Certified correlations of the spin-½ Heisenberg orthogonal-dimer chain

Each cell n ∈ ℤ has spins aₙ, bₙ, cₙ and dₙ of length ½ (ħ = 1), and

H = Σₙ [aₙ·bₙ + aₙ·cₙ + bₙ·dₙ + cₙ·dₙ + 2 (bₙ·cₙ + dₙ·aₙ₊₁)].

Bound the mean of O = aₙ·bₙ, averaged over n, in every ground state, and then other correlations.

Bounds, including those on probabilities, are rounded outwards (lower ones down, upper ones up). Widths and probabilities come from the printed bounds.

The spectrum of O runs from −0.75 to 0.25. A matrix-product state of bond dimension χ = 2 has energy at most U = −2.999999 per cell. A ground state of H is a trial state for H + tΣₙO, so if that operator's energy is at least L(t), then t⟨O⟩ ≥ L(t) − U.

For t = 0.25, that operator is the sum of the translates of

K = a₁·b₁ + 0.25 a₂·b₂ + a₁·c₁ + b₁·d₁ + c₁·d₁ + 2 b₁·c₁ + 2 d₁·a₂.

The sectors of K begin at −(33 + 2√57)/16 ≈ −3.0062 for total spin 0, −(33 + 2√57)/16 ≈ −3.0062 for 1, −0.9375 for 2 and 2.0625 for 3. So ⟨O⟩ ≥ (−3.007 + 2.999999)/0.25 ≥ −0.029.

For t = −0.25, take

K = a₁·b₁ − 0.25 a₂·b₂ + a₁·c₁ + b₁·d₁ + c₁·d₁ + 2 b₁·c₁ + 2 d₁·a₂.

The sectors of K begin at −(31 + 2√73)/16 ≈ −3.006 for total spin 0, −(31 + 2√73)/16 ≈ −3.006 for 1, −1.0625 for 2 and 1.9375 for 3. So ⟨O⟩ ≤ (−3.006 + 2.999999)/(−0.25) ≤ 0.025.

Averaged over translations, any state's density matrix on the consecutive sites a₁, b₁, c₁, d₁, a₂, b₂, c₂, d₂, a₃, b₃, c₃ (written a₁…c₃) has equal marginals on its first and last seven spins. Minimizing the energy over all such matrices, at round values of t picked with hindsight from the optimization below, gives:

t | L(t) | ⟨O⟩
−0.01 | −3.000007 | ≤ 0.0008
−0.005 | −3.000002 | ≤ 0.0006
−0.002 | −3.0000003 | ≤ 0.0007
0.002 | −3.0000003 | ≥ −0.0007
0.005 | −3.000002 | ≥ −0.0006
0.01 | −3.000007 | ≥ −0.0008

With t optimized for each side (in places only coarsely), and shown rounded, the interval closes as follows. Each row rests on separate certificates, which are not printed. Widths are fractions of the operator's spectral range.

best cluster tried of each length, by L(0) | L(0) | best t found (lower, upper) | ⟨O⟩ | width | time
a₁…a₂ | −3.000001 | 0.0017, −0.0017 | −0.0010 to 0.0010 | 0.20% | 0.3 s
a₁…b₂ | −3.000001 | 0.0038, −0.0039 | −0.0006 to 0.0006 | 0.12% | 0.2 s
a₁…c₂ | −3.000001 | 0.0038, −0.0039 | −0.0006 to 0.0006 | 0.12% | 0.5 s
a₁…d₂ | −3.000001 | 0.0038, −0.0039 | −0.0006 to 0.0006 | 0.12% | 0.9 s
a₁…a₃ | −3.000001 | 0.0038, −0.0039 | −0.0006 to 0.0006 | 0.12% | 1 s
a₁…b₃ | −3.000001 | 0.0038, −0.0039 | −0.0006 to 0.0006 | 0.12% | 3 s
a₁…c₃ | −3.000001 | 0.0038, −0.0039 | −0.0006 to 0.0006 | 0.12% | 10 s

Without any U, a₁…c₃ allows −0.75 to 0.25; with U = −1.24999 (χ = 1), −0.75 to 0.25.

The same method bounds other means. The last two columns, from the density matrix that gives L(0) and from the trial state, are uncertified.

operator | spectral range | proved on a₁…c₃ | width | at L(0) | trial state
aₙ·bₙ | 1 | −0.0006 to 0.0006 | 0.12% | 0.0000 | 0.0000
bₙ·cₙ | 1 | −0.75 to −0.74999 | 0.0010% | −0.75000 | −0.75000

These averages over n have consequences. The spins bₙ and cₙ are entangled for at least some n, as −0.74999 < −0.25, the limit for separable states, and form a singlet with mean probability 99.9 to 100.0%. The sign of ⟨aₙ·bₙ⟩ stays open.